Three-index inequalities that P, Q and G leave violated

Example 1: fluorosilane with its Si–H3, Si–H4 and Si–H5 bonds stretched to 3.20 Å, in 6-31G

Fluorosilane (FH₃Si, SMILES F[SiH3]), with its Si–H3, Si–H4 and Si–H5 bonds stretched from 1.45 to 3.20 Å. Its nuclei are fixed at these points, in Å:
F 0 1.146 0
Si 0 −0.46 0
H3 1.545 −1.294 2.675
H4 1.545 −1.294 −2.675
H5 −3.089 −1.294 0
We keep 14 electrons in 22 localized RHF/6-31G orbitals, and freeze 12 core electrons. Filled in Hartree–Fock: 1 = sp(F), 2 = p(F), 3 = p′(F), 4 = σ(F–Si), 5 = s(Si), 6 = σ(H3–Si–H4), 7 = σ(H4–Si–H5). Empty: 8 = σ*(F–Si), 9 = pz(Si), 10 = σ*(Si–H5), 11 = s(H3) + s(H4) + s(H5). Outer (empty, and beyond the valence shells): 12–15 = s, px, py, pz on F; 16–19 = s, px, py, pz on Si; 20 = s on H3; 21 = s on H4; 22 = s on H5.

H is the Hamiltonian in these orbitals, defined by its integrals rounded to doubles, and E₀ is its lowest singlet energy, in this finite basis and not the continuum. Energies are in millihartree, measured from the Hartree–Fock energy, rounded to −389.53811 hartree. Hartree–Fock means the solution that our iterations reach, which need not be the lowest. Bounds are proved, rounding errors included, and other numbers are only computed. The bounds are rounded outwards, and the windows between them come from the printed numbers. A solve can stop short of its optimum, usually by under 0.1 millihartree, so two solves of the same program can differ slightly.

A lower bound L comes from a semidefinite program that writes H − L as a sum of squares, plus terms that vanish at this electron number and spin. The P, Q and G conditions supply the squares O†O in which O is a sum of terms a_p a_q (P), of terms a†_p a†_q (Q), or of terms a†_p a_q and a constant (G). The T2′ condition supplies (C + u)†(C + u) + (C + v)(C + v)†, whose three-body parts cancel. Here C is a sum of cubic terms a†_p a_q a_r, and u and v are sums of single annihilators. The T1 condition supplies C†C + CC† with C a sum of terms a_p a_q a_r. For a singlet, T1 and T2′ each split by the spin of C, into a doublet and a quartet part. The quartet part of T2′ has no u or v, so it is plain T2. The dual program minimizes the energy over one- and two-electron density matrices that give the vanishing terms a zero mean and no allowed square a negative one. No real state need have these relaxed density matrices. A square's mean is a quadratic form in its coefficients, so each condition says that this form's matrix has no negative eigenvalue. To write it, we normal-order the terms with respect to Hartree–Fock, and count distinct products of spin-orbital operators as orthonormal.

An upper bound comes from a trial state, for which we try two or more choices of orbitals and starting point, suggested by a rough solve with the whole T2′ doublet, and keep the most promising. Apart from the bound, we compute the state's second-order perturbation correction, from a random sample of its terms if there are too many to sum.

A selected-CI trial state of about 1 million determinants in natural orbitals gives E₀ ≤ −426.6, and second-order perturbation theory would lower its energy by 1.8. P, Q and G give E₀ ≥ −477.4, so the window between the bounds is 50.8 wide.

We show by hand that no state has the relaxed density matrices of P, Q and G. Any C that is cubic in creators and annihilators has {C†, C} = C†C + CC† ≥ 0, and this anticommutator is at most a two-electron operator. To find short C that violate it, we take the terms that weigh most in the lowest eigenvectors of the T1 and T2 matrices, up to 900 for each spin and symmetry, and run a beam search over sums of up to four of them. Here are a few, picked for both violation and variety, with their coefficients rounded to integers. Spin orbitals are written as an orbital's number and a spin, n is a†a, and means are in thousandths. Everything is real, so ⟨{B†, A}⟩ = ⟨{A†, B}⟩.

Inequality 1 is of type T2, on 5 = s(Si) and 11 = s(H3) + s(H4) + s(H5).
Let C = a†5↓ a11↑ a5↑.
{C†, C} = n5↓ + n5↑ n11↑ − n5↑ n5↓ − n5↓ n11↑
operator | trial state | relaxed
n5↓ | 967.1 | 946.0
n5↑ n11↑ | 427.7 | 392.5
n5↑ n5↓ | 955.7 | 938.9
n5↓ n11↑ | 433.2 | 404.1
At the relaxed density matrices:
⟨{C†, C}⟩ = 946.0 + 392.5 − 938.9 − 404.1 = −4.5
That is negative, where the trial state gives 5.9. Imposing T2′ on this triple of orbitals, with every choice of spins and any u and v, raises the lower bound by less than 0.01.

Inequality 2 is of type T2, on 5 = s(Si), 6 = σ(H3–Si–H4), 9 = pz(Si) and 11 = s(H3) + s(H4) + s(H5).
Let A = a†5↓ a9↓ a5↑ and B = a†11↓ a6↓ a5↑.
{A†, A} = n5↓ − n5↑ n5↓ + n5↑ n9↓ − n5↓ n9↓
{B†, B} = n11↓ + n5↑ n6↓ − n5↑ n11↓ − n6↓ n11↓
{A†, B} = a†9↓ a†11↓ a6↓ a5↓
operator | trial state | relaxed
n5↓ | 967.08 | 945.99
n5↑ n5↓ | 955.68 | 938.88
n5↑ n9↓ | 148.26 | 126.64
n5↓ n9↓ | 147.69 | 132.06
a†9↓ a†11↓ a6↓ a5↓ | −9.81 | −29.61
n11↓ | 445.61 | 429.90
n5↑ n6↓ | 609.63 | 624.00
n5↑ n11↓ | 433.21 | 404.11
n6↓ n11↓ | 182.19 | 192.37
At the relaxed density matrices:
⟨{A†, A}⟩ = 945.99 − 938.88 + 126.64 − 132.06 = 1.69
⟨{B†, B}⟩ = 429.90 + 624.00 − 404.11 − 192.37 = 457.42
⟨{A†, B}⟩ = −29.61
Take C = 15A + B. Then ⟨{C†, C}⟩ = 225·1.69 + 457.42 − 30·29.61 = −50.63.
That is negative, where the trial state gives 2838.79. Imposing T2′ on these triples of orbitals, with every choice of spins and any u and v, raises the lower bound by 0.03.

Inequality 3 is of type T1, on 2 = p(F), 7 = σ(H4–Si–H5), 10 = σ*(Si–H5) and 13 = outer px(F).
Let A = a13↑ a10↑ a2↑ and B = a13↑ a7↑ a2↑.
{A†, A} = 1 − n2↑ − n10↑ − n13↑ + n2↑ n10↑ + n2↑ n13↑ + n10↑ n13↑
{B†, B} = 1 − n2↑ − n7↑ − n13↑ + n2↑ n7↑ + n2↑ n13↑ + n7↑ n13↑
{A†, B} = −a†10↑ a7↑ + n2↑ a†10↑ a7↑ + n13↑ a†10↑ a7↑
operator | trial state | relaxed
n2↑ | 983.29 | 974.46
n10↑ | 161.05 | 165.17
n13↑ | 7.04 | 8.19
n2↑ n10↑ | 154.26 | 148.84
n2↑ n13↑ | 1.55 | 1.23
n10↑ n13↑ | 1.09 | 0.91
a†10↑ a7↑ | 8.09 | 0.44
n2↑ a†10↑ a7↑ | 9.23 | 3.80
n13↑ a†10↑ a7↑ | 0.04 | 0.73
n7↑ | 632.02 | 645.28
n2↑ n7↑ | 619.91 | 629.01
n7↑ n13↑ | 4.29 | 2.54
At the relaxed density matrices:
⟨{A†, A}⟩ = 1000 − 974.46 − 165.17 − 8.19 + 148.84 + 1.23 + 0.91 = 3.16
⟨{B†, B}⟩ = 1000 − 974.46 − 645.28 − 8.19 + 629.01 + 1.23 + 2.54 = 4.85
⟨{A†, B}⟩ = −0.44 + 3.80 + 0.73 = 4.09
Take C = 4A − 3B. Then ⟨{C†, C}⟩ = 16·3.16 + 9·4.85 − 24·4.09 = −3.95.
That is negative, where the trial state gives 90.60. Imposing T1 on these triples of orbitals, with every choice of spins, raises the lower bound by less than 0.01.

Inequality 4 is of type T2, on 5 = s(Si), 7 = σ(H4–Si–H5), 10 = σ*(Si–H5) and 11 = s(H3) + s(H4) + s(H5).
Let A = a†5↓ a10↓ a5↑, B = a†5↓ a7↓ a5↑ and D = a†5↓ a10↓ a11↑.
{A†, A} = n5↓ − n5↑ n5↓ + n5↑ n10↓ − n5↓ n10↓
{B†, B} = n5↓ − n5↑ n5↓ + n5↑ n7↓ − n5↓ n7↓
{D†, D} = n5↓ − n5↓ n11↑ + n10↓ n11↑ − n5↓ n10↓
{A†, B} = n5↑ a†10↓ a7↓ − n5↓ a†10↓ a7↓
{A†, D} = −n5↓ a†5↑ a11↑ + n10↓ a†5↑ a11↑
{B†, D} = a†5↑ a†7↓ a10↓ a11↑
operator | trial state | relaxed
n5↓ | 967.08 | 945.99
n5↑ n5↓ | 955.68 | 938.88
n5↑ n10↓ | 149.09 | 126.96
n5↓ n10↓ | 148.51 | 132.22
n5↑ a†10↓ a7↓ | 8.88 | 1.57
n5↓ a†10↓ a7↓ | 9.35 | 0.47
n5↓ a†5↑ a11↑ | −50.44 | −30.98
n10↓ a†5↑ a11↑ | −5.30 | −1.83
n5↑ n7↓ | 610.18 | 623.97
n5↓ n7↓ | 609.01 | 621.96
a†5↑ a†7↓ a10↓ a11↑ | −15.24 | −55.79
n5↓ n11↑ | 433.21 | 404.11
n10↓ n11↑ | 106.36 | 95.29
At the relaxed density matrices:
⟨{A†, A}⟩ = 945.99 − 938.88 + 126.96 − 132.22 = 1.85
⟨{B†, B}⟩ = 945.99 − 938.88 + 623.97 − 621.96 = 9.12
⟨{D†, D}⟩ = 945.99 − 404.11 + 95.29 − 132.22 = 504.95
⟨{A†, B}⟩ = 1.57 − 0.47 = 1.10
⟨{A†, D}⟩ = 30.98 − 1.83 = 29.15
⟨{B†, D}⟩ = −55.79
Take C = 8A − 6B − D. Then ⟨{C†, C}⟩ = 64·1.85 + 36·9.12 + 504.95 − 96·1.10 − 16·29.15 − 12·55.79 = −289.81.
That is negative, where the trial state gives 850.96. Imposing T2′ on these triples of orbitals, with every choice of spins and any u and v, raises the lower bound by 0.12.

Inequality 5 is of type T1, on 2 = p(F), 3 = p′(F), 6 = σ(H3–Si–H4), 9 = pz(Si) and 15 = outer pz(F).
Let A = a15↑ a9↑ a3↑, B = a15↑ a9↑ a2↑, D = a15↑ a6↑ a3↑ and F = a15↑ a9↑ a6↑.
{A†, A} = 1 − n3↑ − n9↑ − n15↑ + n3↑ n9↑ + n3↑ n15↑ + n9↑ n15↑
{B†, B} = 1 − n2↑ − n9↑ − n15↑ + n2↑ n9↑ + n2↑ n15↑ + n9↑ n15↑
{D†, D} = 1 − n3↑ − n6↑ − n15↑ + n3↑ n6↑ + n3↑ n15↑ + n6↑ n15↑
{F†, F} = 1 − n6↑ − n9↑ − n15↑ + n6↑ n9↑ + n6↑ n15↑ + n9↑ n15↑
{A†, B} = −a†3↑ a2↑ + n9↑ a†3↑ a2↑ + n15↑ a†3↑ a2↑
{A†, D} = −a†9↑ a6↑ + n3↑ a†9↑ a6↑ + n15↑ a†9↑ a6↑
{A†, F} = −a†3↑ a6↑ + n9↑ a†3↑ a6↑ + n15↑ a†3↑ a6↑
{B†, D} = a†2↑ a†9↑ a6↑ a3↑
{B†, F} = −a†2↑ a6↑ + n9↑ a†2↑ a6↑ + n15↑ a†2↑ a6↑
{D†, F} = a†3↑ a9↑ − n6↑ a†3↑ a9↑ − n15↑ a†3↑ a9↑
operator | trial state | relaxed
n3↑ | 983.11 | 974.27
n9↑ | 160.39 | 165.16
n15↑ | 7.04 | 8.19
n3↑ n9↑ | 153.55 | 148.77
n3↑ n15↑ | 1.55 | 1.23
n9↑ n15↑ | 1.09 | 0.91
a†3↑ a2↑ | −0.01 | −0.02
n9↑ a†3↑ a2↑ | 1.09 | 3.56
n15↑ a†3↑ a2↑ | 1.82 | 2.15
a†9↑ a6↑ | −8.84 | −0.42
n3↑ a†9↑ a6↑ | −10.00 | −3.80
n15↑ a†9↑ a6↑ | −0.04 | −0.73
a†3↑ a6↑ | −33.50 | −36.73
n9↑ a†3↑ a6↑ | −10.43 | −11.19
n15↑ a†3↑ a6↑ | −0.16 | 0.07
n2↑ | 983.29 | 974.46
n2↑ n9↑ | 156.13 | 156.72
n2↑ n15↑ | 5.50 | 6.00
a†2↑ a†9↑ a6↑ a3↑ | 0.58 | 1.44
a†2↑ a6↑ | 23.37 | 25.65
n9↑ a†2↑ a6↑ | 6.94 | 6.54
n15↑ a†2↑ a6↑ | 0.12 | −0.11
n6↑ | 631.47 | 645.23
n3↑ n6↑ | 619.21 | 628.77
n6↑ n15↑ | 4.28 | 2.54
a†3↑ a9↑ | −24.50 | −36.88
n6↑ a†3↑ a9↑ | −16.64 | −24.43
n15↑ a†3↑ a9↑ | −0.27 | 0.03
n6↑ n9↑ | 42.49 | 40.45
At the relaxed density matrices:
⟨{A†, A}⟩ = 1000 − 974.27 − 165.16 − 8.19 + 148.77 + 1.23 + 0.91 = 3.29
⟨{B†, B}⟩ = 1000 − 974.46 − 165.16 − 8.19 + 156.72 + 6.00 + 0.91 = 15.82
⟨{D†, D}⟩ = 1000 − 974.27 − 645.23 − 8.19 + 628.77 + 1.23 + 2.54 = 4.85
⟨{F†, F}⟩ = 1000 − 645.23 − 165.16 − 8.19 + 40.45 + 2.54 + 0.91 = 225.32
⟨{A†, B}⟩ = 0.02 + 3.56 + 2.15 = 5.73
⟨{A†, D}⟩ = 0.42 − 3.80 − 0.73 = −4.11
⟨{A†, F}⟩ = 36.73 − 11.19 + 0.07 = 25.61
⟨{B†, D}⟩ = 1.44
⟨{B†, F}⟩ = −25.65 + 6.54 − 0.11 = −19.22
⟨{D†, F}⟩ = −36.88 + 24.43 − 0.03 = −12.48
Take C = 6A − 3B + 2D − F. Then ⟨{C†, C}⟩ = 36·3.29 + 9·15.82 + 4·4.85 + 225.32 − 36·5.73 − 24·4.11 − 12·25.61 − 12·1.44 − 6·19.22 + 4·12.48 = −189.38.
That is negative, where the trial state gives 90.74. Imposing T1 on these triples of orbitals, with every choice of spins, raises the lower bound by 0.15.

Now we try longer operators. For each condition below we find the lowest eigenvector of its whole matrix at the relaxed density matrices of P, Q and G. We rank its cubic terms by their squared coefficient times their diagonal element's height above that eigenvalue. We take the highest, with every choice of spins on the same orbitals, and impose the condition on those alone, with any u and v for T2′. The eigenvalues are those of that smaller matrix, in thousandths. A negative eigenvalue is a violation, and any above −0.05 is shown as 0.

T1 quartet:
cubic terms | lowest eigenvalue | fifth | E₀ ≥ | gain
10 | −5.3 | 0 | −477.4 | 0.0
30 | −8.1 | 0 | −477.4 | 0.0
100 | −10.0 | −3.1 | −477.0 | 0.4
300 | −10.4 | −5.7 | −476.6 | 0.8
1540 (all) | −10.4 | −7.9 | −471.9 | 5.5

T2′ doublet:
cubic terms | lowest eigenvalue | fifth | E₀ ≥ | gain
13 | −6.1 | 0 | −477.4 | 0.0
39 | −28.5 | 0 | −477.1 | 0.3
143 | −54.6 | −14.4 | −475.2 | 2.2
454 | −68.9 | −27.5 | −471.7 | 5.7
1428 | −74.7 | −32.0 | −465.6 | 11.8
3852 | −76.0 | −37.1 | −447.8 | 29.6
10648 (all) | −76.0 | −53.6 | −432.6 | 44.8

Example 2: the singlet H₃PSi (SMILES [SiH3][P]) with its Si–H3, Si–H4 and Si–H5 bonds stretched to 3.25 Å, in 6-31G

The definitions and methods carry over from above, with every symbol now referring to this example.

The singlet H₃PSi (SMILES [SiH3][P]), with its Si–H3, Si–H4 and Si–H5 bonds stretched from 1.47 to 3.25 Å. Its nuclei are fixed at these points, in Å:
Si 0 0.931 0
P 0 −1.275 0
H3 1.529 2.031 2.648
H4 −3.058 2.031 0
H5 1.529 2.031 −2.648
We keep 12 electrons in 22 localized RHF/6-31G orbitals, and freeze 20 core electrons. Filled in Hartree–Fock: 1 = s(Si), 2 = σ(Si–P), 3 = σ(H3–Si–H4), 4 = σ(H4–Si–H5), 5 = s(P), 6 = p(P). Empty: 7 = π*(Si–P), 8 = σ*(Si–P), 9 = σ*(H3–Si–H5), 10 = pz(P), 11 = s(H3) + s(H4) + s(H5). Outer (empty, and beyond the valence shells): 12–15 = s, px, py, pz on Si; 16–19 = s, px, py, pz on P; 20 = s on H3; 21 = s on H4; 22 = s on H5.

Energies are in millihartree, measured from the Hartree–Fock energy, rounded to −630.70017 hartree.

A selected-CI trial state of about 1 million determinants in natural orbitals gives E₀ ≤ −429.5, and second-order perturbation theory would lower its energy by 1.7. P, Q and G give E₀ ≥ −503.9, so the window between the bounds is 74.4 wide.

Inequality 1 is of type T1, on 2 = σ(Si–P), 5 = s(P) and 8 = σ*(Si–P).
Let C = a8↑ a5↑ a2↑.
{C†, C} = 1 − n2↑ − n5↑ − n8↑ + n2↑ n5↑ + n2↑ n8↑ + n5↑ n8↑
operator | trial state | relaxed
n2↑ | 786.2 | 884.2
n5↑ | 918.6 | 939.2
n8↑ | 20.9 | 34.5
n2↑ n5↑ | 708.3 | 831.6
n2↑ n8↑ | 9.1 | 7.0
n5↑ n8↑ | 17.2 | 17.7
At the relaxed density matrices:
⟨{C†, C}⟩ = 1000 − 884.2 − 939.2 − 34.5 + 831.6 + 7.0 + 17.7 = −1.6
That is negative, where the trial state gives 8.9. Imposing T1 on this triple of orbitals, with every choice of spins, raises the lower bound by 0.01.

Inequality 2 is of type T1, on 1 = s(Si), 2 = σ(Si–P) and 8 = σ*(Si–P).
Let C = a8↑ a2↑ a1↑.
{C†, C} = 1 − n1↑ − n2↑ − n8↑ + n1↑ n2↑ + n1↑ n8↑ + n2↑ n8↑
operator | trial state | relaxed
n1↑ | 851.34 | 889.61
n2↑ | 786.21 | 884.16
n8↑ | 20.89 | 34.49
n1↑ n2↑ | 644.82 | 790.23
n1↑ n8↑ | 14.48 | 10.01
n2↑ n8↑ | 9.10 | 6.96
At the relaxed density matrices:
⟨{C†, C}⟩ = 1000 − 889.61 − 884.16 − 34.49 + 790.23 + 10.01 + 6.96 = −1.06
That is negative, where the trial state gives 9.96. Imposing T1 on this triple of orbitals, with every choice of spins, raises the lower bound by less than 0.01.

Inequality 3 is of type T1, on 3 = σ(H3–Si–H4), 6 = p(P) and 7 = π*(Si–P).
Let A = a7↑ a6↑ a6↓ and B = a6↑ a3↑ a6↓.
{A†, A} = 1 − n6↑ − n7↑ − n6↓ + n6↑ n7↑ + n6↑ n6↓ + n6↓ n7↑
{B†, B} = 1 − n3↑ − n6↑ − n6↓ + n3↑ n6↑ + n3↑ n6↓ + n6↑ n6↓
{A†, B} = a†7↑ a3↑ − n6↑ a†7↑ a3↑ − n6↓ a†7↑ a3↑
operator | trial state | relaxed
n6↑ | 792.11 | 694.65
n7↑ | 141.44 | 128.58
n6↓ | 792.11 | 694.65
n6↑ n7↑ | 38.78 | 21.98
n6↑ n6↓ | 606.39 | 418.13
n6↓ n7↑ | 114.17 | 83.42
a†7↑ a3↑ | −42.51 | −29.55
n6↑ a†7↑ a3↑ | −65.74 | −48.40
n6↓ a†7↑ a3↑ | −29.38 | −25.36
n3↑ | 605.92 | 624.43
n3↑ n6↑ | 458.77 | 383.46
n3↑ n6↓ | 494.17 | 464.38
At the relaxed density matrices:
⟨{A†, A}⟩ = 1000 − 694.65 − 128.58 − 694.65 + 21.98 + 418.13 + 83.42 = 5.65
⟨{B†, B}⟩ = 1000 − 624.43 − 694.65 − 694.65 + 383.46 + 464.38 + 418.13 = 252.24
⟨{A†, B}⟩ = −29.55 + 48.40 + 25.36 = 44.21
Take C = 5A − B. Then ⟨{C†, C}⟩ = 25·5.65 + 252.24 − 10·44.21 = −48.61.
That is negative, where the trial state gives 685.09. Imposing T1 on these triples of orbitals, with every choice of spins, raises the lower bound by less than 0.01.

Inequality 4 is of type T2, on 6 = p(P), 7 = π*(Si–P), 9 = σ*(H3–Si–H5) and 10 = pz(P).
Let A = a†9↑ a7↑ a6↑, B = a†10↑ a7↑ a6↑ and D = a†10↓ a6↓ a7↑.
{A†, A} = n9↑ + n6↑ n7↑ − n6↑ n9↑ − n7↑ n9↑
{B†, B} = n10↑ + n6↑ n7↑ − n6↑ n10↑ − n7↑ n10↑
{D†, D} = n10↓ + n6↓ n7↑ − n7↑ n10↓ − n6↓ n10↓
{A†, B} = a†10↑ a9↑ − n6↑ a†10↑ a9↑ − n7↑ a†10↑ a9↑
{A†, D} = −a†6↑ a†10↓ a6↓ a9↑
{B†, D} = −a†6↑ a†10↓ a6↓ a10↑
operator | trial state | relaxed
n9↑ | 335.25 | 277.37
n6↑ n7↑ | 38.78 | 21.98
n6↑ n9↑ | 258.73 | 179.33
n7↑ n9↑ | 44.24 | 62.12
a†10↑ a9↑ | −298.20 | −238.97
n6↑ a†10↑ a9↑ | −235.85 | −159.37
n7↑ a†10↑ a9↑ | −38.48 | −18.47
a†6↑ a†10↓ a6↓ a9↑ | −11.81 | −12.19
n10↑ | 460.42 | 417.18
n6↑ n10↑ | 362.12 | 294.61
n7↑ n10↑ | 62.43 | 57.08
a†6↑ a†10↓ a6↓ a10↑ | −18.51 | −44.17
n10↓ | 460.42 | 417.18
n6↓ n7↑ | 114.17 | 83.42
n7↑ n10↓ | 85.61 | 82.86
n6↓ n10↓ | 362.12 | 294.61
At the relaxed density matrices:
⟨{A†, A}⟩ = 277.37 + 21.98 − 179.33 − 62.12 = 57.90
⟨{B†, B}⟩ = 417.18 + 21.98 − 294.61 − 57.08 = 87.47
⟨{D†, D}⟩ = 417.18 + 83.42 − 82.86 − 294.61 = 123.13
⟨{A†, B}⟩ = −238.97 + 159.37 + 18.47 = −61.13
⟨{A†, D}⟩ = 12.19
⟨{B†, D}⟩ = 44.17
Take C = 8A + 7B − 3D. Then ⟨{C†, C}⟩ = 64·57.90 + 49·87.47 + 9·123.13 − 112·61.13 − 48·12.19 − 42·44.17 = −187.02.
That is negative, where the trial state gives 5329.69. Imposing T2′ on these triples of orbitals, with every choice of spins and any u and v, raises the lower bound by less than 0.01.

Inequality 5 is of type T2, on 2 = σ(Si–P), 6 = p(P), 7 = π*(Si–P), 8 = σ*(Si–P), 10 = pz(P) and 11 = s(H3) + s(H4) + s(H5).
Let A = a†8↓ a8↑ a2↑, B = a†8↓ a11↑ a8↑, D = a†7↓ a8↑ a6↑ and F = a†10↓ a10↑ a8↑.
{A†, A} = n8↓ + n2↑ n8↑ − n2↑ n8↓ − n8↑ n8↓
{B†, B} = n8↓ + n8↑ n11↑ − n8↑ n8↓ − n8↓ n11↑
{D†, D} = n7↓ + n6↑ n8↑ − n6↑ n7↓ − n7↓ n8↑
{F†, F} = n10↓ + n8↑ n10↑ − n8↑ n10↓ − n10↑ n10↓
{A†, B} = −n8↑ a†2↑ a11↑ + n8↓ a†2↑ a11↑
{A†, D} = −a†2↑ a†7↓ a8↓ a6↑
{A†, F} = a†2↑ a†10↓ a8↓ a10↑
{B†, D} = a†11↑ a†7↓ a8↓ a6↑
{B†, F} = −a†11↑ a†10↓ a8↓ a10↑
{D†, F} = a†6↑ a†10↓ a7↓ a10↑
operator | trial state | relaxed
n8↓ | 20.89 | 34.49
n2↑ n8↑ | 9.10 | 6.96
n2↑ n8↓ | 12.88 | 14.26
n8↑ n8↓ | 4.18 | 22.58
n8↑ a†2↑ a11↑ | −1.59 | −3.75
n8↓ a†2↑ a11↑ | −1.23 | −0.57
a†2↑ a†7↓ a8↓ a6↑ | −3.98 | −13.53
a†2↑ a†10↓ a8↓ a10↑ | 13.04 | 30.52
n8↑ n11↑ | 7.97 | 15.94
n8↓ n11↑ | 10.32 | 15.89
a†11↑ a†7↓ a8↓ a6↑ | −0.42 | −0.60
a†11↑ a†10↓ a8↓ a10↑ | 3.33 | 3.95
n7↓ | 141.44 | 128.58
n6↑ n8↑ | 14.95 | 22.78
n6↑ n7↓ | 114.17 | 83.42
n7↓ n8↑ | 5.24 | 17.65
a†6↑ a†10↓ a7↓ a10↑ | 31.72 | 35.52
n10↓ | 460.42 | 417.18
n8↑ n10↑ | 9.20 | 17.72
n8↑ n10↓ | 11.40 | 19.32
n10↑ n10↓ | 128.20 | 83.76
At the relaxed density matrices:
⟨{A†, A}⟩ = 34.49 + 6.96 − 14.26 − 22.58 = 4.61
⟨{B†, B}⟩ = 34.49 + 15.94 − 22.58 − 15.89 = 11.96
⟨{D†, D}⟩ = 128.58 + 22.78 − 83.42 − 17.65 = 50.29
⟨{F†, F}⟩ = 417.18 + 17.72 − 19.32 − 83.76 = 331.82
⟨{A†, B}⟩ = 3.75 − 0.57 = 3.18
⟨{A†, D}⟩ = 13.53
⟨{A†, F}⟩ = 30.52
⟨{B†, D}⟩ = −0.60
⟨{B†, F}⟩ = −3.95
⟨{D†, F}⟩ = 35.52
Take C = 15A − 4B − 3D − F. Then ⟨{C†, C}⟩ = 225·4.61 + 16·11.96 + 9·50.29 + 331.82 − 120·3.18 − 90·13.53 − 30·30.52 − 24·0.60 − 8·3.95 + 6·35.52 = −334.74.
That is negative, where the trial state gives 3162.85. Imposing T2′ on these triples of orbitals, with every choice of spins and any u and v, raises the lower bound by less than 0.01.

Inequality 6 is of type T2, on 1 = s(Si), 2 = σ(Si–P), 5 = s(P) and 8 = σ*(Si–P).
Let A = a†5↓ a5↑ a2↑, B = a†2↓ a5↑ a2↑, D = a†8↓ a8↑ a5↑ and F = a†1↓ a5↑ a2↑.
{A†, A} = n5↓ + n2↑ n5↑ − n2↑ n5↓ − n5↑ n5↓
{B†, B} = n2↓ + n2↑ n5↑ − n2↑ n2↓ − n2↓ n5↑
{D†, D} = n8↓ + n5↑ n8↑ − n5↑ n8↓ − n8↑ n8↓
{F†, F} = n1↓ + n2↑ n5↑ − n1↓ n2↑ − n1↓ n5↑
{A†, B} = a†2↓ a5↓ − n2↑ a†2↓ a5↓ − n5↑ a†2↓ a5↓
{A†, D} = a†2↑ a†8↓ a5↓ a8↑
{A†, F} = a†1↓ a5↓ − n2↑ a†1↓ a5↓ − n5↑ a†1↓ a5↓
{B†, D} = a†2↑ a†8↓ a2↓ a8↑
{B†, F} = a†1↓ a2↓ − n2↑ a†1↓ a2↓ − n5↑ a†1↓ a2↓
{D†, F} = a†8↑ a†1↓ a8↓ a2↑
operator | trial state | relaxed
n5↓ | 918.61 | 939.20
n2↑ n5↑ | 708.30 | 831.59
n2↑ n5↓ | 711.30 | 835.23
n5↑ n5↓ | 845.72 | 905.16
a†2↓ a5↓ | 115.05 | 60.45
n2↑ a†2↓ a5↓ | 109.16 | 53.52
n5↑ a†2↓ a5↓ | 112.20 | 56.25
a†2↑ a†8↓ a5↓ a8↑ | −0.40 | −2.25
a†1↓ a5↓ | −71.05 | −35.04
n2↑ a†1↓ a5↓ | −68.22 | −29.60
n5↑ a†1↓ a5↓ | −71.05 | −36.31
n2↓ | 786.21 | 884.16
n2↑ n2↓ | 587.18 | 798.04
n2↓ n5↑ | 711.30 | 835.23
a†2↑ a†8↓ a2↓ a8↑ | 3.78 | 7.29
a†1↓ a2↓ | 148.63 | 74.55
n2↑ a†1↓ a2↓ | 140.50 | 64.34
n5↑ a†1↓ a2↓ | 144.70 | 73.09
n8↓ | 20.89 | 34.49
n5↑ n8↑ | 17.22 | 17.66
n5↑ n8↓ | 17.20 | 19.02
n8↑ n8↓ | 4.18 | 22.58
a†8↑ a†1↓ a8↓ a2↑ | −0.14 | −1.60
n1↓ | 851.34 | 889.61
n1↓ n2↑ | 652.95 | 798.52
n1↓ n5↑ | 776.59 | 845.17
At the relaxed density matrices:
⟨{A†, A}⟩ = 939.20 + 831.59 − 835.23 − 905.16 = 30.40
⟨{B†, B}⟩ = 884.16 + 831.59 − 798.04 − 835.23 = 82.48
⟨{D†, D}⟩ = 34.49 + 17.66 − 19.02 − 22.58 = 10.55
⟨{F†, F}⟩ = 889.61 + 831.59 − 798.52 − 845.17 = 77.51
⟨{A†, B}⟩ = 60.45 − 53.52 − 56.25 = −49.32
⟨{A†, D}⟩ = −2.25
⟨{A†, F}⟩ = −35.04 + 29.60 + 36.31 = 30.87
⟨{B†, D}⟩ = 7.29
⟨{B†, F}⟩ = 74.55 − 64.34 − 73.09 = −62.88
⟨{D†, F}⟩ = −1.60
Take C = 5A + 4B − D + F. Then ⟨{C†, C}⟩ = 25·30.40 + 16·82.48 + 10.55 + 77.51 − 40·49.32 + 10·2.25 + 10·30.87 − 8·7.29 − 8·62.88 + 2·1.60 = −32.02.
That is negative, where the trial state gives 341.84. Imposing T2′ on these triples of orbitals, with every choice of spins and any u and v, raises the lower bound by less than 0.01.

Now we try longer operators.

T1 doublet:
cubic terms | lowest eigenvalue | fifth | E₀ ≥ | gain
13 | −1.0 | 0 | −503.9 | 0.0
41 | −33.7 | 0 | −503.3 | 0.6
131 | −48.3 | −7.0 | −501.1 | 2.8
392 | −52.6 | −23.3 | −498.7 | 5.2
1226 | −53.5 | −32.0 | −494.4 | 9.5
3542 (all) | −53.6 | −44.2 | −484.3 | 19.6

T2′ doublet:
cubic terms | lowest eigenvalue | fifth | E₀ ≥ | gain
14 | 0 | 0 | −503.9 | 0.0
52 | −35.6 | 0 | −503.7 | 0.2
161 | −90.5 | 0 | −502.0 | 1.9
451 | −127.3 | −31.5 | −497.5 | 6.4
1425 | −140.6 | −51.0 | −488.9 | 15.0
3780 | −142.9 | −55.3 | −480.3 | 23.6
10648 (all) | −143.0 | −76.1 | −444.3 | 59.6